Contact forces on a line: energy bounds for AABB and AAABB with masses 1 : 1

Particles on a continuous line, at zero total momentum, have H = Σpᵢ²/2mᵢ − Σgᵢⱼ δ(xᵢ − xⱼ), with ħ = 1, masses m_A = 1 and m_B = 1, and couplings g_AA = −1, g_AB = 3 and g_BB = 3. Like particles are bosons. Bound the bottom E of the spectrum of AABB and AAABB, and test its stability.

Bounds given as decimals are rounded outwards (lower ones down, upper ones up), and decimal values of ε down. Percentages come from the printed numbers.

Pairs. If the kinetic energy is shared out as Σaᵢⱼpᵢⱼ², with pᵢⱼ conjugate to xᵢ − xⱼ, each attractive pair contributes at least −g²/4a. With μ the reduced mass, the naive a = 1/[2μ(N − 1)], for N particles, drops the pairs' overall motion, and Hall and Post's a = (mᵢ + mⱼ)/(2μΣm) does not. Their optimized version also mixes spectators' momenta into each pᵢⱼ (particles are numbered alphabetically). Percentages are gaps to the best upper bound, relative to its size.
For AABB, the attractive pairs AB and BB get a = (1/3, 1/3) and E ≥ 4 × (−27/4) − 27/4 = −135/4 (124%), or a = (1/2, 1/2) and E ≥ 4 × (−9/2) − 9/2 = −45/2 (49%). With p₁₃ = (p₁ − p₃)/2 − (4/27)p₂ − (7/108)p₄ and p₃₄ = (p₃ − p₄)/2, the shares can be a = (0.5950, 0.5492), rounded down, and E ≥ −19.23 (27%).
For AAABB, the attractive pairs AB and BB get a = (1/4, 1/4) and E ≥ 6 × (−9) − 9 = −63 (214%), or a = (2/5, 2/5) and E ≥ 6 × (−45/8) − 45/8 = −315/8 (96%). With p₁₄ = (p₁ − p₄)/2 − (41/238)(p₂ + p₃) − (25/238)p₅ and p₄₅ = (p₄ − p₅)/2, the shares can be a = (0.5530, 0.4823), rounded down, and E ≥ −29.08 (45%).

Orderings. Cut space into the orderings of the particles, and split each contact's g into shares y and y′ for the two orderings that meet there. In one ordering, give the particles numbers u that step up by y from left to right. Completing the squares |∂ᵢΨ + 2mᵢuᵢΨ|², with Σmu shifted to 0, absorbs those shares and leaves the energy ε = −2[Σmu² − (Σmu)²/Σm], so E ≥ min ε. One choice is y = g/2. Another is Barta's, 2mᵢuᵢ = −∂ᵢ ln ψ for ψ = exp(−Σκᵢⱼ|xᵢ − xⱼ|) with κ = μg, and then ε is ψ's local energy. Mirror images are counted together.
For AABB, κ = −1/2 (AA), 3/2 (AB) and 3/2 (BB).
ordering | ε for y = g/2 | 2mu from ψ | its ε
AABB | −21/2 | −5/2, −7/2, 3/2, 9/2 | −41/2
ABAB | −45/2 | −5/2, −3/2, −1/2, 9/2 | −29/2
ABBA | −45/2 | −5/2, −3/2, 3/2, 5/2 | −17/2
BAAB | −13/2 | −9/2, 1/2, −1/2, 9/2 | −41/2
Halving is limited by ABAB, where u = (0, 3/2, 3, 9/2) and E ≥ −2[63/2 − 9²/4] = −45/2 (49%). Barta's choice is limited by AABB, and gives E ≥ −41/2 (36%).
For AAABB, κ = −1/2 (AA), 3/2 (AB) and 3/2 (BB).
ordering | ε for y = g/2 | 2mu from ψ | its ε
AAABB | −53/5 | −2, −3, −4, 3, 6 | −37
AABAB | −137/5 | −2, −3, 0, −1, 6 | −25
AABBA | −137/5 | −2, −3, 0, 3, 2 | −13
ABAAB | −93/5 | −2, −3, 0, −1, 6 | −25
ABABA | −45 | −2, −3, 0, 3, 2 | −13
BAAAB | −5 | −6, 1, 0, −1, 6 | −37
Halving is limited by ABABA, where u = (0, 3/2, 3, 9/2, 6) and E ≥ −2[135/2 − 15²/5] = −45 (124%). Barta's choice is limited by AAABB, and gives E ≥ −37 (84%).

Best shares. Maximizing min ε, with y + y′ ≥ g at each contact, is a convex problem, whose solution is rounded here. The last column compares its multipliers with the orderings' probabilities in the best one-term trial state, each rounded so that they add up to 1. For AABB:
ordering | y | ε | probability
AABB | −0.5, 2.04, 1.5 | −15.41 | 0.316 / 0.272
ABAB | 0.81, 0.96, 1.94 | −15.33 | 0.343 / 0.352
ABBA | 1.06, 1.5, 1.06 | −15.36 | 0.202 / 0.253
BAAB | 2.19, −0.5, 2.19 | −15.31 | 0.139 / 0.123
So E ≥ −15.41, and with six decimals in y, E ≥ −15.36 (1.7%, 0.06 s).
For AAABB:
ordering | y | ε | probability
AAABB | −0.5, −0.5, 2.47, 1.5 | −21.01 | 0.173 / 0.120
AABAB | −0.5, 1.3, 0.53, 2.34 | −21.02 | 0.197 / 0.171
AABBA | −0.5, 1.6, 1.5, 0.66 | −21.01 | 0.261 / 0.329
ABAAB | 0.26, 1.7, −0.5, 2.59 | −20.99 | 0.181 / 0.171
ABABA | 0.41, 1.4, 1.4, 0.41 | −20.95 | 0.125 / 0.165
BAAAB | 2.74, −0.5, −0.5, 2.74 | −21.08 | 0.063 / 0.044
So E ≥ −21.08, and with six decimals in y, E ≥ −21.01 (4.7%, 0.03 s).

Upper bounds. The state exp(−Σ c × gap between neighbours) is continuous if each rate c depends only on the two groups that the gap separates, and an ordering then has weight Π1/c, as does its mirror image.
For AABB, ψ has c = 5/2 (A|ABB), 9/2 (B|AAB), 6 (AA|BB) and 4 (AB|AB), and the weighted mean of its ε gives E ≤ −467/32. Rates (3, 4.3, 5.7, 4.4) give −14.99, and a sum of six such terms gives −15.10 (3.9 s).
For AAABB, ψ has c = 2 (A|AABB), 6 (B|AAAB), 5 (AA|ABB), 5 (AB|AAB) and 9 (BB|AAA), and the weighted mean of its ε gives E ≤ −1217/65. Rates (2.8, 5.4, 5.6, 5.6, 8) give −19.97, and a sum of six such terms gives −20.07 (1.5 s).

Result. The same method bounds the fragments, whose energies are the break-up thresholds. For AABB, −15.36 ≤ E ≤ −15.10. The thresholds obey E(ABB) ≥ −9.00, E(AB) + E(AB) ≥ −4.50, E(AAB) ≥ −4.22 and E(BB) + E(AA) ≥ −2.25, so AABB is stable by at least 6.1. For AAABB, −21.01 ≤ E ≤ −20.07. The thresholds obey E(AABB) ≥ −15.36, E(ABB) + E(AA) ≥ −9.00, E(AAB) + E(AB) ≥ −6.47 and E(AAAB) ≥ −5.86, and the rest are no lower than the last, so AAABB is stable by at least 4.7.